Lowest level of a polyomino of 17 squares with free and hard walls

· A · · B · ·
· C D E F G H
I J K L M · ·
N O P · Q · ·

In the union of these 17 unit squares, a particle has the energy ∫|∇ψ|² + ∮αψ², so that ∂ψ/∂n + αψ = 0 on the boundary. Here α = ∞ (hard, ψ = 0) along the top of I, the bottom of L and the bottom of Q; and α = 0 (free, or Neumann) on every other wall. Bound the lowest eigenvalue λ, in the continuum. How does λ respond to a change of one wall?

Bounds are rounded outwards (lower ones down, upper ones up). Gaps come from the printed bounds.

Along a straight run of squares, the energy per unit probability is at least the lowest level of an interval with the same length and end coefficients.

direction | runs | length | α at the ends | level ≥
along x | A, B, Q | 1 | 0, 0 | 0
along x | CDEFGH | 6 | 0, 0 | 0
along x | IJKLM | 5 | 0, 0 | 0
along x | NOP | 3 | 0, 0 | 0
along y | ACJO | 4 | 0, 0 | 0
along y | BFMQ | 4 | 0, ∞ | 0.154
along y | DKP | 3 | 0, 0 | 0
along y | EL, IN | 2 | 0, ∞ | 0.616
along y | G, H | 1 | 0, 0 | 0

No square's two runs are cheaper than A's, so slicing gives only λ ≥ 0.

From above, try a piecewise bilinear ψ with these corner values:

 ·  3  3  · 13 12  ·  ·
 ·  3  3  5 10 13 17 19
 0  0  2  4  6 10 17 19
 1  1  1  0  0  3  ·  ·
 1  1  1  1  0  0  ·  ·

Summed over A to Q, ∫|∇ψ|² = (0 + 28 + 34 + 30 + 120 + 148 + 204 + 24 + 6 + 10 + 48 + 160 + 328 + 0 + 0 + 4 + 36)/6 = 590/3 and ∫ψ² = (324 + 5194 + 160 + 456 + 1464 + 3496 + 7410 + 11676 + 12 + 40 + 132 + 304 + 976 + 36 + 36 + 22 + 36)/36 = 15887/18. So λ ≤ 3540/15887 ≤ 0.2229.

Hersch's method gives each shared edge its own number p, and adds p∫ψ² over that edge to the energy on one side and −p∫ψ² on the other, which changes nothing in total. Each square then separates into intervals with these Robin coefficients at their ends (α at walls), and λ is at least the lowest square's level. The table gives each interval's two coefficients and its ground state, with rounded constants and coordinates measured within the square, and adds up the exact levels, each rounded down.

square | x ends: ground state | y ends: ground state | level ≥
A | (0, 0): 1 | (0.16, 0): cos(0.390(1−y)) | 0.151
B | (0, 0): 1 | (0.16, 0): cos(0.390(1−y)) | 0.151
C | (0, 0.01): cos(0.0998x) | (0.37, −0.16): cos(0.375y − 0.78) | 0.009 + 0.140 = 0.149
D | (−0.01, −0.11): cosh(0.352x − 0.028) | (0.31, 0): cos(0.530(1−y)) | −0.124 + 0.280 = 0.156
E | (0.11, −0.3): cosh(0.488x + 0.23) | (0.45, 0): cos(0.624(1−y)) | −0.238 + 0.389 = 0.151
F | (0.3, −0.38): cosh(0.446x + 0.81) | (0.68, −0.16): cos(0.591y − 0.86) | −0.200 + 0.349 = 0.149
G | (0.38, −0.16): cos(0.385x − 0.78) | (0, 0): 1 | 0.148
H | (0.16, 0): cos(0.390(1−x)) | (0, 0): 1 | 0.151
I | (0, −1.03): cosh(1.22x) | (−0.37, ∞): sin(1.29(1−y)) | −1.500 + 1.668 = 0.168
J | (1.03, −0.08): cos(0.807x − 0.91) | (−0.09, −0.37): cosh(0.708y − 0.13) | 0.651 − 0.502 = 0.149
K | (0.08, 0.57): cos(0.753x − 0.11) | (−0.07, −0.31): cosh(0.639y − 0.11) | 0.567 − 0.409 = 0.158
L | (−0.57, −0.62): cosh(1.15x − 0.54) | (∞, −0.45): sin(1.22y) | −1.319 + 1.479 = 0.160
M | (0.62, 0): cos(0.715(1−x)) | (0.95, −0.68): sinh(0.588y + 0.72) | 0.510 − 0.346 = 0.164
N | (0, −0.17): cosh(0.424x) | (0, 0.37): cos(0.573y) | −0.181 + 0.328 = 0.147
O | (0.17, −0.09): cos(0.251x − 0.60) | (0, 0.09): cos(0.296y) | 0.063 + 0.087 = 0.150
P | (0.09, 0): cos(0.296(1−x)) | (0, 0.07): cos(0.262y) | 0.087 + 0.068 = 0.155
Q | (0, 0): 1 | (∞, −0.95): sin(0.385y) | 0.148

Hence λ ≥ 0.147, set by N. Subdividing tightens this. Each row below uses the optimal p on its grid for the lower bound, and Rayleigh–Ritz with piecewise biquadratic functions for the upper one. Graded parts grow as 1:3:5:… from both ends.

parts per side | numbers p | functions | lower | upper | gap/upper | time
1 | 21 | 86 | 0.151 | 0.198 | 24% | 10 ms
2 equal | 110 | 310 | 0.166 | 0.193 | 14% | 20 ms
4 graded | 492 | 1166 | 0.177 | 0.189 | 6.3% | 60 ms
8 graded | 2072 | 4510 | 0.1825 | 0.1869 | 2.4% | 0.2 s
16 graded | 8496 | 17726 | 0.1845 | 0.1863 | 0.97% | 1.2 s

With a single wall changed, the same two methods give these enclosures of λ, for seven of the 18 walls.

wall | α | lower | upper
bottom of L | ∞ → 0 | 0.1075 | 0.1095
top of I | ∞ → 0 | 0.1172 | 0.1211
bottom of Q | ∞ → 0 | 0.1672 | 0.1714
right of MQ | 0 → ∞ | 0.282 | 0.295
bottom of GH | 0 → ∞ | 0.340 | 0.355
left of Q | 0 → ∞ | 0.1887 | 0.1906
top of GH | 0 → ∞ | 0.344 | 0.360